Quantum Max Cut on a 5-regular graph with 8 vertices and 20 edges, with weights

On 8 qubits, hᵢⱼ = (1 − SWAPᵢⱼ)/2 projects on a singlet. Bound the top eigenvalue λ of Σ w hᵢⱼ over the 20 edges:
w = 3 on 1–5, 1–6, 2–7, 2–8, 3–6, 3–8, 4–5, 4–7
w = 2 on 1–2, 3–4, 5–8, 6–7
w = 1 on 1–3, 1–4, 2–3, 2–4, 5–6, 5–7, 6–8, 7–8

Bounds are rounded outwards (lower ones down, upper ones up). Percentages come from the printed bounds, and the share of λ that the matching achieves is rounded down.

Any state's score bounds λ from below. A maximum cut, {1,4,7,8} | {2,3,5,6}, misses 1–4, 2–3, 3–6, 4–7, 5–6, 7–8, and scores 30/2 as a product state. Singlets on the matching 1–6, 2–7, 3–8, 4–5 leave 1/4 on the other edges, and score 12 + 28/4 = 19.

From above, a star of d edges has Σh ≤ (d+1)/2, so the positive parts of 2⟨h⟩ − 1 form a fractional matching. Its dual, yᵢ + yⱼ ≥ w with y = 2 on {1,2,3,4} and 1 on {5,6,7,8}, gives λ ≤ (40 + 12)/2 = 26.

Squares of Hermitian operators are nonnegative, and expand by h² = h and {hᵢⱼ, hᵢₖ} = (hᵢⱼ + hᵢₖ − hⱼₖ)/2. Images are under the 16 symmetries generated by (3 4)(5 6)(7 8), (1 2)(5 7)(6 8), (1 3 2 4)(5 6 8 7) and (1 5 4 7 2 8 3 6).
  (2 − (h₁₂ + h₁₅ + h₁₆))² = 4 − 2(h₁₂ + h₁₅ + h₁₆) − 0.5(h₂₅ + h₂₆ + h₅₆), weight 28, 8 images
  (10 − 5(h₁₂ + h₁₅ + h₁₆) − (h₁₃ + h₁₄))² = 100 − 45(h₁₂ + h₁₅ + h₁₆) − 11(h₁₃ + h₁₄) − 2.5(h₂₃ + h₂₄ + h₃₅ + h₃₆ + h₄₅ + h₄₆) − 12.5(h₂₅ + h₂₆ + h₅₆) − 0.5h₃₄, weight 1, 8 images
  (3 − 2(h₁₃ + h₁₆ + h₃₆))² = 9 − 6(h₁₃ + h₁₆ + h₃₆), weight 8, 8 images
The weighted sum is ≥ 0, with constant 8×28×4 + 8×100 + 8×8×9 = 2272. Dropping non-edges, each coefficient of −h should reach 101w:
  1–2, 3–4, 5–8, 6–7: 2×28×2 + 2×45 + 2×0.5 = 203
  8 edges like 1–3: 28×0.5 + 2×11 + 2×2.5 + 12.5 + 8×6 = 101.5
  8 edges like 1–5: 2×28×2 + 2×45 + 2×2.5 + 2×8×6 = 303
So λ ≤ 2272/101 < 22.4951.

Diagonalization certifies 21.24231 ≤ λ ≤ 21.24232. Measured from the lower end, the stars are 22% off and these squares 5.9%. At level k of a hierarchy, a semidefinite program finds the best sum of squares of degree-k polynomials in Paulis or swaps:
  Pauli level 1 (4 moments): λ ≤ 28.7280, 35% off
  swap level 1 (26 moments): λ ≤ 21.4511, 0.98% off
  Pauli level 2 (26 moments): λ ≤ 21.2561, 0.065% off
  swap level 1 plus products of two edges (72 moments, 0.3 s): λ ≤ 21.24232, <0.001% off

Uncertified ⟨h⟩ at swap level 1 (in brackets, the top eigenstate), for one edge of each symmetry class: 0.67 (0.70) on 1–2, 0.26 (0.27) on 1–3, 0.58 (0.56) on 1–5.

Total spin 4 scores 0. For each lower total spin S, the top eigenvalue, and its bound from swap level 1 with ⟨hS²⟩ = S(S+1)⟨h⟩ imposed:
  S = 3, irrep [7,1], dimension 8 − 1 = 7: x/2 ≈ 8.121, where x² − 24x + 126 = 0; bound 8.220
  S = 2, irrep [6,2], dimension 28 − 8 = 20: x/2 ≈ 14.461, where x³ − 62x² + 1216x − 7500 = 0; bound 14.917
  S = 1, irrep [5,3], dimension 56 − 28 = 28: 18.949; bound 19.380
  S = 0, irrep [4,4], dimension 70 − 56 = 14: x/2 ≈ 21.242, where x³ − 88x² + 2428x − 21000 = 0; bound 21.451
Only S = 0 has a bound reaching λ.

By the printed squares alone, the matching achieves 19/22.4951 ≥ 84.4% of λ.